Keeping one direction of a positive remainder for a sextic potential on the line

A particle on the line has H = −d²/dx² + V with V = 9x⁶ (ħ²/2m = 1). E₀ is its lowest energy. Compare V with a solvable potential, then improve that bound by the Cauchy–Schwarz inequality.

Bounds are rounded outwards (lower ones down, upper ones up). Percentages come from the rounded numbers as printed.

The ground state has no node, so work among even states. By symmetry all formulas are written for x > 0.

With the harmonic potential V₀ = 81x²/4, H₀ has levels eₙ = (9/2)(4n + 1). It has φ = e^(−9x²/4) at energy e₀ = 9/2 and a gap Δ = 18 above it. The remainder P = V − V₀ + 47/4 is nonnegative,
  V − V₀ + 47/4 = 9x⁶ − 81x²/4 + 47/4 = 9x²(x² − 5/6)² + 15(x² − 53/60)² + 11/240 ≥ 0
and dropping it gives E₀ ≥ 9/2 − 47/4 = −29/4.

Keep instead P ≥ |Pφ⟩⟨Pφ|/⟨P⟩ and H₀ ≥ e₀ + Δ(1 − |φ⟩⟨φ|). Their sum exceeds e₀ by at least the lower eigenvalue δ of a 2 × 2 matrix on the span of φ and Pφ, with trace Δ + ⟨P²⟩/⟨P⟩ and determinant Δ⟨P⟩. Averaging over the normalized φ², ⟨xⁿ⁺²⟩/⟨xⁿ⟩ = (n + 1)/9, so ⟨x²⟩ = 1/9, ⟨x⁴⟩ = 1/27, ⟨x⁶⟩ = 5/243, ⟨x⁸⟩ = 35/2187 and ⟨x¹²⟩ = 385/19683. Then
  ⟨P⟩ = ⟨9x⁶ − 81x²/4 + 47/4⟩ = 5/27 − 9/4 + 47/4 = 523/54
  ⟨P²⟩ = ⟨81x¹² − 729x⁸/2 + 423x⁶/2 + 6561x⁴/16 − 3807x²/8 + 2209/16⟩ = 385/243 − 35/6 + 235/54 + 243/16 − 423/8 + 2209/16 = 195329/1944
  trace = 18 + (195329/1944)/(523/54) = 534233/18828 and determinant = 523/3
so E₀ ≥ −29/4 + δ = −29/4 + 534233/37656 − √((534233/37656)² − 523/3) > 1.74. From above, φ itself gives E₀ ≤ −29/4 + 523/54 = 263/108 < 2.44.

Take ψ = (1 + 3x²)φ with φ = e^(−3x²), so that ψ′/φ = −18x³. Averaging over the normalized φ², ⟨xⁿ⁺²⟩/⟨xⁿ⟩ = (n + 1)/12, so ⟨x²⟩ = 1/12, ⟨x⁴⟩ = 1/48, ⟨x⁶⟩ = 5/576, ⟨x⁸⟩ = 35/6912 and ⟨x¹⁰⟩ = 35/9216. Then
  norm = ⟨9x⁴ + 6x² + 1⟩ = 3/16 + 1/2 + 1 = 27/16
  kinetic = ⟨324x⁶⟩ = 45/16
  potential = ⟨81x¹⁰ + 54x⁸ + 9x⁶⟩ = 315/1024 + 35/128 + 5/64 = 675/1024
and E₀ ≤ (45/16 + 675/1024)/(27/16) = 395/192 < 2.06.

So 1.74 ≤ E₀ ≤ 2.06, a gap of 16% of the zero-point energy. Numerically (uncertified) E₀ ≈ 1.983. On the same scale the lower bounds −7.25 and 1.74 miss it by 466% and 12%, and the upper bounds 2.44 and 2.06 by 23% and 3.9%. The projection recovers 97% of what dropping P lost.